Bounds from closed walks for the Hubbard model on a two-dimensional net with four-rings, 10-rings and four sites per cell at n = 1

Spin-½ electrons move on an infinite two-dimensional lattice with sites A, B, C and D in each cell. Each cell's bonds, with the far end's cell offset in brackets, are of three types:
  α: B–D, with t = 1
  β: B–B(1,1), with t = 1
  γ: A–D, C–D, A–D(0,1), C–D(0,1), with t = 2
Coordination numbers are 2 for A and C, 3 for B, and 5 for D.

  H = −Σ_bonds t T_ij + Σ_sites U d_i,

with T_ij = Σ_σ (c†_iσ c_jσ + h.c.), n_i = n_i↑ + n_i↓ and d_i = n_i↑ n_i↓. Here U = 4. There is n = 1 electron per site, and e is the ground-state energy per site. What do closed walks prove about e and ⟨d⟩?

Bounds are rounded outwards (lower ones down, upper ones up). Gaps come from the printed bounds, as does the percentage after “at least”, which is rounded down.

The Langer–Mattis bound. The lattice is bipartite, so averaging over particle–hole conjugation makes every ⟨n_iσ⟩ = ½. Then b_iσ = (2n_i,−σ − 1)c_iσ has {b, b†} = 1 and ⟨{c, b†}⟩ = 0, so c and b obey Pauli's principle as two orbitals would. Since d = (c†b + b†c)/4 + n_σ/2, H is quadratic in them apart from U/4 per site, and a level ε of the hopping matrix gives the block [[ε, 0.5], [0.5, 0]] for each spin. Filling the negative levels gives
  e ≥ 1 − avg √(ε² + 1),
where avg is the mean over that matrix's spectrum. The Fermi sea in a staggered magnetic field ±Δ has ⟨d_i⟩ = ¼ − m_i², m_i being its staggered shift of ⟨n_i↑⟩. With |U|m² ≥ 2Δm − Δ²/|U|,
  e ≤ 1 + Δ²/4 − avg √(ε² + Δ²).

At wave vector k the levels solve ε⁴ + (2 cos(k₁ + k₂))ε³ − (17 + 16 cos k₂)ε² − (16 cos k₁ + 32 cos(k₁ + k₂) + 16 cos(k₁ + 2k₂))ε = 0. Let w count the walks of j steps to each site, weighted by the product of their t. Then Σw², averaged over the start, is M_2j = avg ε^2j.
  From A (and likewise C), by j:
    1: 2 on D, D(0,1). Σw² = 8.
    2: 8 on A, C; 4 on A(0,−1), C(0,−1), A(0,1), C(0,1); 2 on B, B(0,1). Σw² = 200.
    3: 50 on D, D(0,1); 16 on D(0,−1), D(0,2); 2 on B(−1,−1), B(−1,0), B(1,1), B(1,2). Σw² = 5528.
    4: 200 on A, C; 132 on A(0,−1), C(0,−1), A(0,1), C(0,1); 54 on B, B(0,1); 32 on A(0,−2), C(0,−2), A(0,2), C(0,2); 16 on B(0,−1), B(0,2); 2 on B(−2,−2), B(−2,−1), D(−1,−1), D(−1,0), D(1,1), D(1,2), B(2,2), B(2,3). Σw² = 160168.
    5: 1382 on D, D(0,1); 672 on D(0,−1), D(0,2); 128 on D(0,−2), D(0,3); 58 on 4 sites; 16 on 4 sites; 8 on 4 sites; 4 on 8 sites; 2 on 8 sites. Σw² = 4770680.
  From B, by j:
    1: 1 on B(−1,−1), D, B(1,1). Σw² = 3.
    2: 3 on B; 2 on A(0,−1), C(0,−1), A, C; 1 on B(−2,−2), D(−1,−1), D(1,1), B(2,2). Σw² = 29.
    3: 19 on D; 8 on D(0,−1), D(0,1); 5 on B(−1,−1), B(1,1); 2 on A(−1,−2), C(−1,−2), A(−1,−1), C(−1,−1), A(1,0), C(1,0), A(1,1), C(1,1); 1 on B(−3,−3), D(−2,−2), D(2,2), B(3,3). Σw² = 575.
    4: 54 on 4 sites; 29 on B; 21 on D(−1,−1), D(1,1); 16 on 4 sites; 8 on 6 sites; 7 on B(−2,−2), B(2,2); 2 on 8 sites; 1 on 4 sites. Σw² = 14929.
  From D, by j:
    1: 2 on A(0,−1), C(0,−1), A, C; 1 on B. Σw² = 17.
    2: 17 on D; 8 on D(0,−1), D(0,1); 1 on B(−1,−1), B(1,1). Σw² = 419.
    3: 50 on A(0,−1), C(0,−1), A, C; 19 on B; 16 on A(0,−2), C(0,−2), A(0,1), C(0,1); 8 on B(0,−1), B(0,1); 1 on B(−2,−2), D(−1,−1), D(1,1), B(2,2). Σw² = 11517.
    4: 419 on D; 272 on D(0,−1), D(0,1); 64 on D(0,−2), D(0,2); 21 on B(−1,−1), B(1,1); 8 on 4 sites; 2 on 8 sites; 1 on 4 sites. Σw² = 332895.
Carried on to j = 6, this gives M_2 = (2 × 8 + 3 + 17)/4 = 9, M_4 = (2 × 200 + 29 + 419)/4 = 212, M_6 = (2 × 5528 + 575 + 11517)/4 = 5787, M_8 = (2 × 160168 + 14929 + 332895)/4 = 167040, M_10 = 4967309 and M_12 = 150532700.

In x = ε², the square root has negative even derivatives and positive odd ones. So Gauss's quadrature overestimates its mean, and Radau's, with an extra node at x = 0, underestimates it.
  One Gauss node, at M_2: e ≥ 1 − √(9 + 1) ≥ −2.1623.
  One Radau node, at M_4/M_2 = 212/9 with weight M_2²/M_4 = 81/212, and Δ = 1.5: 1 + 0.5625 − (131/212) × 1.5 − (81/212)√(212/9 + 2.25) gives e ≤ −1.3052.
More nodes are zeros of the orthogonal polynomials P_(j+1) = εP_j − a_j P_(j−1), with a_j = 9, 131/9, 7139/1179, ≈9.1225, ≈7.7708, ≈9.1696. Numbers marked ≈ are rounded from exact fractions, which the later steps use. An equation with ≈ has rounded coefficients, and the nodes solve the exact one. Each sum is of weight × square root, and its bound is certified from unrounded values.
  Gauss, to M_6: 131x² − 3879x + 7139 = 0 at 1.971715 and 27.638972; 0.726177 × 1.723866 + 0.273823 × 5.351539 ≈ 2.717206, so e ≥ −1.7173.
  Radau, to M_8, Δ = 1.32: x² − 38.733x + 269.38 ≈ 0 at 9.08634 and 29.64682; 0.49292 × 1.32000 + 0.29344 × 3.29071 + 0.21364 × 5.60261 ≈ 2.81322, so e ≤ −1.3776.
  Gauss, to M_10: x³ − 46.504x² + 499.48x − 423.48 ≈ 0 at 0.92610, 14.91077 and 30.66707; 0.62289 × 1.38784 + 0.19940 × 3.98883 + 0.17771 × 5.62735 ≈ 2.65988, so e ≥ −1.6599.
  Radau, to M_12, Δ = 1.27: x³ − 55.673x² + 854.64x − 2893.6 ≈ 0 at 4.70693, 19.59696 and 31.36960; 0.42078 × 1.27000 + 0.27550 × 2.51393 + 0.15496 × 4.60542 + 0.14876 × 5.74304 ≈ 2.79497, so e ≤ −1.3917.
Walks of 16 steps give −1.6444 ≤ e ≤ −1.3948, and of 24 steps give −1.6373 ≤ e ≤ −1.3959, and of 32 steps give −1.6364 ≤ e ≤ −1.3960, in <0.1 s. By Radau's rule the lower formula is at most −1.6361.

Anderson's bound instead spreads one cell of H − μN over equivalent terms of an operator h on the sites A00 B00 C00 D00 D01 B11, numbered from 1, and takes its lowest level over all particle numbers. Sites are named by position, so B10 is site B of cell (1,0). The best weights, at μ = 2, round to
  h = −T_24 − T_26 − 4.54(T_14 + T_34)/2 − 3.46(T_15 + T_35)/2 + 8(d_1 + d_3)/2 + 3.6 d_2 + 0.4 d_6 + 4.12 d_4 − 0.12 d_5 − 4(n_1 + n_3)/2 − 1.8 n_2 − 0.2 n_6 − 2.06 n_4 + 0.06 n_5.
With 0, 1, 2, … electrons the lowest levels are about 0.00, −5.89, −10.94, −13.26, −14.46, −15.47, −15.705, −15.47, −14.46, −13.26, −10.94, −5.89, 0.00. The proved minimum gives e ≥ [−15.7051 + 2 × 4]/4 ≥ −1.9263.
Below, U varies, and the best bounds' gap is relative to |upper bound|.
U | Langer–Mattis | cluster | upper bound | gap
1 | −2.0285 | −2.4256 | −1.9545 | 3.8%
2 | −1.8760 | −2.2420 | −1.7482 | 7.3%
4 | −1.6364 | −1.9263 | −1.3960 | 17%
8 | −1.2929 | −1.4675 | −0.9380 | 38%
16 | −0.8852 | −0.9571 | −0.5332 | 66%
The cluster is better in no row. At large U the two formulas tend to −18/|U| and −9/|U|.

At U = 4, a Hartree–Fock state in a doubled cell (local spins up to 0.36, hardly any net spin) improves the upper bound to −1.4188, so at least 9% of the gap between the two 32-step bounds lies on the upper side. Thus −1.6364 ≤ e ≤ −1.4188. The lower bound comes from walks of 32 steps, by a separate certificate that is not shown. Since e is concave in U with slope ⟨d⟩, the chord to U = 16 gives ⟨d⟩ ≥ (−0.8852 + 1.4188)/12 ≥ 0.044, and that to U = 1 gives ⟨d⟩ ≤ (−1.4188 + 2.0285)/3 ≤ 0.204. Uncertified, the lower formula's slope is 0.105, and the best trial state has 0.152.